What does it cost to align the spins of Yb⁵⁷⁺?

Yb⁵⁷⁺ (aluminium-like ytterbium) has 13 electrons and a fixed nucleus, with H = Σᵢ(−½∇ᵢ² − 70/rᵢ) + W (continuum, nonrelativistic, atomic units), where W sums 1/rᵢⱼ over 78 pairs. Bound the lowest energy E(S) at total spin S = 1/2, 3/2, 5/2, 7/2, 9/2, 11/2 and 13/2, and compare it with the ground state's, E₀.

Bounds, including those on the percentage cost of full polarization, are rounded outwards (lower ones down, upper ones up). Gaps and percentages come from the printed numbers.

The Hartree–Fock determinant [Ne] 3s² 3p ²P° gives E₀ ≤ −9828. A multiplet of spin S or more has a component with 13/2 + S electrons up and 13/2 − S down, which fill levels separately. Without W, shell n holds n² of each at −2450/n²:

S | up, by shell | down, by shell | Σ 1/(2n²) | E(S) ≥
1/2 | 1 + 4 + 2 | 1 + 4 + 1 | 13/6 | −10617
3/2 | 1 + 4 + 3 | 1 + 4 | 13/6 | −10617
5/2 | 1 + 4 + 4 | 1 + 3 | 151/72 | −10277
7/2 | 1 + 4 + 5 | 1 + 2 | 73/36 | −9937
9/2 | 1 + 4 + 6 | 1 + 1 | 47/24 | −9596
11/2 | 1 + 4 + 7 | 1 | 17/9 | −9256
13/2 | 1 + 4 + 8 | 0 | 13/9 | −7078

This already excludes S ≥ 9/2 for the ground state. Smearing the 13 electrons to Gaussians of width s lowers their repulsion, and their difference from a screening charge (charges q shaped like exp(−r²/a²)) has a positive Coulomb energy. Dropping that square gives Onsager's inequality W ≥ Σᵢu(rᵢ) − D, with u(r) = maxₛ[Σq erf(r/√(a² + s²))/r − 1/(√(2π)s)] and D = ΣΣqq′/√(π(a² + a′²)). That leaves independent electrons, whose lowest levels we add up. In −½∇² − 70/r + u with no condition on the spin, (q, a) = (1.9, 0.022), (6.6, 0.065), (4.5, 0.17) gives D ≤ 826.96 and, per electron, the lower bounds 1s² −2273.36, 2s² −501.71, 2p⁶ −490.36, 3s² −208.30, 3p −204.03, so E₀ ≥ −9112.93 − 826.96 ≥ −9940.

Refitting the screening for each S, and taking a determinant of that spin, brackets each excitation energy:

S | determinant | E(S) ≤ | E(S) ≥ | E(S) − E₀
1/2 | [Ne] 3s² 3p | −9828 | −9940 | 0 to 112
3/2 | [Ne] 3s 3p² | −9824 | −9936 | 0 to 116
5/2 | 1s² 2s² 2p⁵ 3s 3p³ | −9543 | −9648 | 180 to 397
7/2 | 1s² 2s² 2p⁴ 3s 3p³ 3d | −9253 | −9349 | 479 to 687
9/2 | 1s² 2s² 2p³ 3s 3p³ 3d² | −8961 | −9048 | 780 to 979
11/2 | 1s² 2s 2p³ 3s 3p³ 3d³ | −8658 | −8736 | 1092 to 1282
13/2 | 1s 2s 2p³ 3s 3p³ 3d⁴ | −6567 | −6621 | 3207 to 3373

Here are the certificates for four of these rows. For S = 3/2, (q, a) = (1.9, 0.022), (6.6, 0.065), (4.5, 0.17) and D ≤ 826.96 (the unrounded sum of self-energies near 65.5, 267, 47.5 and cross terms near 206, 56.3, 184). For S = 5/2, (q, a) = (1.8, 0.022), (5.9, 0.064), (5.3, 0.18) and D ≤ 759.13 (the unrounded sum of self-energies near 58.8, 217, 62.3 and cross terms near 177, 59.4, 185). For S = 9/2, (q, a) = (1.8, 0.022), (4.5, 0.066), (6.7, 0.18) and D ≤ 664.52 (the unrounded sum of self-energies near 58.8, 122, 99.5 and cross terms near 131, 75.0, 177). For S = 13/2, (q, a) = (1.3, 0.031), (3.9, 0.076), (7.7, 0.18) and D ≤ 537.97 (the unrounded sum of self-energies near 21.7, 79.8, 131 and cross terms near 69.7, 61.8, 173). Lower bounds on the filled levels:

subshell | S = 3/2 | S = 5/2 | S = 9/2 | S = 13/2
1s | 1↑ 1↓ −2273.36 | 1↑ 1↓ −2283.34 | 1↑ 1↓ −2299.30 | 1↑ −2331.81
2s | 1↑ 1↓ −501.71 | 1↑ 1↓ −506.63 | 1↑ 1↓ −513.98 | 1↑ −524.14
2p | 3↑ 3↓ −490.36 | 3↑ 2↓ −496.15 | 3↑ −505.11 | 3↑ −517.91
3s | 1↑ −208.30 | 1↑ −209.83 | 1↑ −211.88 | 1↑ −214.81
3p | 2↑ −204.03 | 3↑ −205.81 | 3↑ −208.22 | 3↑ −211.69
3d | empty | empty | 2↑ −202.32 | 4↑ −205.80

So E(3/2) ≥ −9108.66 − 826.96 ≥ −9936, E(5/2) ≥ −8887.95 − 759.13 ≥ −9648, E(9/2) ≥ −8383.07 − 664.52 ≥ −9048 and E(13/2) ≥ −6082.76 − 537.97 ≥ −6621. As −9648 > −9828, every ground state of Yb⁵⁷⁺ has S ≤ 3/2. S = 3/2 is not excluded: its determinant is 4 above the best one, but its gap is 112. Between neighbouring rows the bounds prove E(3/2) < E(5/2), E(5/2) < E(7/2), E(7/2) < E(9/2), E(9/2) < E(11/2) and E(11/2) < E(13/2).

Each gap, split by evaluating the steps in the determinant, against its exchange energy X (uncertified):

S | gap | smearing loss | dropped square | the rest | X | gap/X
1/2 | 112 | 51.6 | 59.6 | 0.8 | 128 | 0.88
3/2 | 112 | 51 | 59 | 2 | 130 | 0.86
5/2 | 105 | 48 | 55 | 2 | 124 | 0.85
7/2 | 96 | 44 | 50 | 2 | 120 | 0.80
9/2 | 87 | 40 | 46 | 1 | 118 | 0.74
11/2 | 78 | 35 | 42 | 1 | 119 | 0.66
13/2 | 54 | 21 | 32 | 1 | 105 | 0.51

From S = 1/2 to 13/2 the antiparallel pairs, which no Fermi hole keeps apart, go from 42 to 0, and the smearing loss from 40% to 20% of X. Full polarization costs between 32.6% and 34.0% of the total binding energy.